Choosing moments to bound the energy of an acyclic C₁₃H₁₅ radical in the Hubbard model

The molecule is C₁₃H₁₅, with the SMILES [CH2]C(=C)C(=C)C=C(C=C)C=CC=C. Its 13 carbons, numbered in that order, have one π orbital each, and the 12 bonds are 1–2–3, 4–5, 6–7–8–9, 10–11–12–13, 2–4, 4–6 and 7–10. The Hamiltonian is H = −t Σ hᵢⱼ + U Σ nᵢ↑nᵢ↓, where hᵢⱼ = Σσ (c†ᵢσ cⱼσ + h.c.) hops along a bond. Here t = 1 and U = 2, so energies are in units of t.

E₀ is the lowest energy of this finite lattice model with 13 π electrons. Which of 11 families of constraints raise a lower bound on it most?

Bounds are rounded outwards (lower ones down, upper ones up). Unless stated otherwise, gaps and percentages come from the printed numbers.

The Hückel levels are ±2.170, ±1.848, ±1.481, ±1, ±0.765, ±0.311 and 0, so 13 free electrons leave an open shell, with one in the orbital at 0, at a total of −15.15. With the interaction, the best determinant found gives E₀ ≤ −9.151, and a matrix-product state of bond dimension 200 gives E₀ ≤ −10.015. Their difference, 0.864, serves as the correlation energy.

A ground state chosen with total Sᶻ = ½ makes the matrix ⟨A†B⟩ positive semidefinite for A, B in any list of operators, and has ⟨A†(Σnᵢ − 13)⟩ = ⟨A†(Sᶻ − ½)⟩ = 0, so the least ⟨H⟩ under these conditions is a lower bound. The first list has 1, cᵢσ, nᵢ, nᵢ↑nᵢ↓, cᵢ↑cᵢ↓, the spins Sᵢ and their adjoints. Averaging over particle–hole conjugation and the symmetry (1↔3) leaves 559 unknown moments, and the bound is −15.152, which up to rounding is no better than dropping the interaction. No state has the optimal moments found. They make atom 2 empty, single and double with probabilities p₀ = 0.000, p₁ = 1.000 and p₂ = 0.000, for which Cauchy–Schwarz limits √(⟨h₁₂⟩² + ⟨h₂₃⟩² + ⟨h₂₄⟩²) to √(8p₁)(√p₀ + √p₂) = 0.00, yet they have √(1.325² + 1.325² + 0.690²) = 2.00.

At atom 2 the equations of motion are
  [c₂↑, H] = −c₁↑ − c₃↑ − c₄↑ + 2n₂↓c₂↑,
  [n₂↓c₂↑, H] = 2n₂↓c₂↑ − (n₂↓c₁↑ − S⁻₂c₁↓ + c†₁↓c₂↑c₂↓) − (n₂↓c₃↑ − S⁻₂c₃↓ + c†₃↓c₂↑c₂↓) − (n₂↓c₄↑ − S⁻₂c₄↓ + c†₄↓c₂↑c₂↓).
They suggest some of these 11 candidates, each taken together with adjoints, spin-rotated images and i ↔ j:
- Hubbard operators: nᵢ↓cᵢ↑ on the 13 atoms
- hops: Σσ c†ᵢσ cⱼσ on the 12 bonds
- singlet pairs: cᵢ↑cⱼ↓ − cᵢ↓cⱼ↑ on the 12 bonds
- spin-dressed electrons: Sᶻᵢcⱼ↑ + S⁻ᵢcⱼ↓ on the 12 bonds
- charge-dressed electrons: nᵢcⱼ↑ on the 12 bonds
- pair-dressed holes: c†ⱼ↓cᵢ↑cᵢ↓ on the 12 bonds
- electron triples: cᵢ↑cᵢ↓cⱼ↑ on the 12 bonds
- exchange operators: Sᵢ·Sⱼ on the 12 bonds
- distant spin dressings: Sᶻᵢcₖ↑ + S⁻ᵢcₖ↓ on the 14 pairs i, k two bonds apart
- distant charge dressings: nᵢcₖ↑ on the 14 pairs i, k two bonds apart
- three-site density matrices: ρ ⪰ 0 on the 14 connected triples

Each round tries every candidate left. The table gives the share of the remaining gap that it closes, and the best is kept. A row ends when its family is kept, and too large means over 3500 moments. Nothing tried in round 4 reaches 2%, so we stop there. Figures for sets whose bounds aren't printed use unrounded values.

candidate | round 1 | round 2 | round 3 | round 4
Hubbard operators | 89%
hops | 50% | 0% | 0.3% | 0.1%
singlet pairs | 50% | 0% | 0% | 0%
spin-dressed electrons | 0% | 60%
charge-dressed electrons | 62% | 19% | 13% | too large
pair-dressed holes | 54% | 10% | 7% | too large
electron triples | 0% | 0% | 0% | 0%
exchange operators | 0% | 0% | 0% | 0%
distant spin dressings | 0% | 44% | 51%
distant charge dressings | 4% | 12% | 7% | too large
three-site density matrices | 75% | 30% | 32% | too large

round | added | moments | largest block | seconds for the kept set | E₀ ≥ | gap/correlation energy
1 | Hubbard operators | 759 | 24 | 0.8 | −10.587 | 66%
2 | spin-dressed electrons | 1439 | 46 | 2.5 | −10.245 | 27%
3 | distant spin dressings | 2725 | 71 | 16 | −10.127 | 13%

The spin-dressed electrons work together with the Hubbard operators: they raise the bound by under 0.001 in round 1, but by 0.342 in round 2. Once the Hubbard operators are in, the gain from three-site density matrices falls from 3.872 to 0.172. Leaving one family out of the final set multiplies its gap by 46 (Hubbard operators), 2.9 (spin-dressed electrons) and 2.1 (distant spin dressings).

Here are some uncertified moments of the optima found, beside the symmetry-averaged trial state's. Spin correlations are left out where the energy needn't fix them yet.

moment | round 1 | round 2 | round 3 | trial state
⟨n₁↑n₁↓⟩ | 0.080 | 0.099 | 0.104 | 0.107
⟨n₂↑n₂↓⟩ | 0.179 | 0.179 | 0.182 | 0.183
⟨n₄↑n₄↓⟩ | 0.167 | 0.177 | 0.180 | 0.183
⟨n₅↑n₅↓⟩ | 0.093 | 0.116 | 0.124 | 0.138
⟨n₆↑n₆↓⟩ | 0.123 | 0.146 | 0.157 | 0.168
⟨h₁₂⟩ | 1.230 | 1.209 | 1.208 | 1.218
⟨h₂₄⟩ | 0.729 | 0.727 | 0.715 | 0.680
⟨h₄₅⟩ | 1.337 | 1.379 | 1.393 | 1.466
⟨h₄₆⟩ | 1.024 | 0.982 | 0.961 | 0.898
⟨h₆₇⟩ | 1.123 | 1.211 | 1.266 | 1.323
⟨S₁·S₂⟩ | – | −0.280 | −0.265 | −0.268
⟨S₂·S₄⟩ | – | −0.115 | −0.080 | −0.068
⟨S₄·S₅⟩ | – | −0.349 | −0.338 | −0.358
⟨S₄·S₆⟩ | – | −0.197 | −0.155 | −0.127

The mean occupations per one-electron orbital, each rounded on its own, are:

level | round 1 | round 2 | round 3 | trial state
−2.170 | 1.978 | 1.960 | 1.958 | 1.958
−1.848 | 1.964 | 1.952 | 1.951 | 1.948
−1.481 | 1.947 | 1.938 | 1.936 | 1.934
−1.000 | 1.889 | 1.898 | 1.892 | 1.897
−0.765 | 1.829 | 1.876 | 1.883 | 1.884
−0.311 | 1.495 | 1.664 | 1.731 | 1.799
0.000 | 1.000 | 1.000 | 1.000 | 1.000
0.311 | 0.505 | 0.336 | 0.269 | 0.201
0.765 | 0.170 | 0.124 | 0.117 | 0.116
1.000 | 0.111 | 0.102 | 0.108 | 0.103
1.481 | 0.053 | 0.062 | 0.064 | 0.066
1.848 | 0.036 | 0.048 | 0.049 | 0.052
2.170 | 0.022 | 0.041 | 0.042 | 0.042

With the multipliers checked in interval arithmetic, the families kept give −10.127 ≤ E₀ ≤ −10.015. For other values of U, here is the bracket with the first list and Hubbard operators, and the share of it that one more family closes. Families that would need 1800 moments or more in the original model are left out.

U | 1 | 4 | 8 | 16
E₀ ≤ | −12.307 | −6.871 | −3.940 | −2.054
E₀ ≥ | −12.525 | −7.912 | −5.043 | −2.809
hops | 0% | 0% | 0% | 1%
singlet pairs | 0% | 0% | 0% | 0.4%
spin-dressed electrons | 61% | 58% | 58% | 61%
charge-dressed electrons | 24% | 17% | 18% | 16%
pair-dressed holes | 15% | 7% | 5% | 4%
electron triples | 0% | 0% | 0% | 0%
exchange operators | 0% | 0% | 0% | 0%
distant spin dressings | 53% | 32% | 20% | 10%
distant charge dressings | 21% | 5% | 1% | 0.2%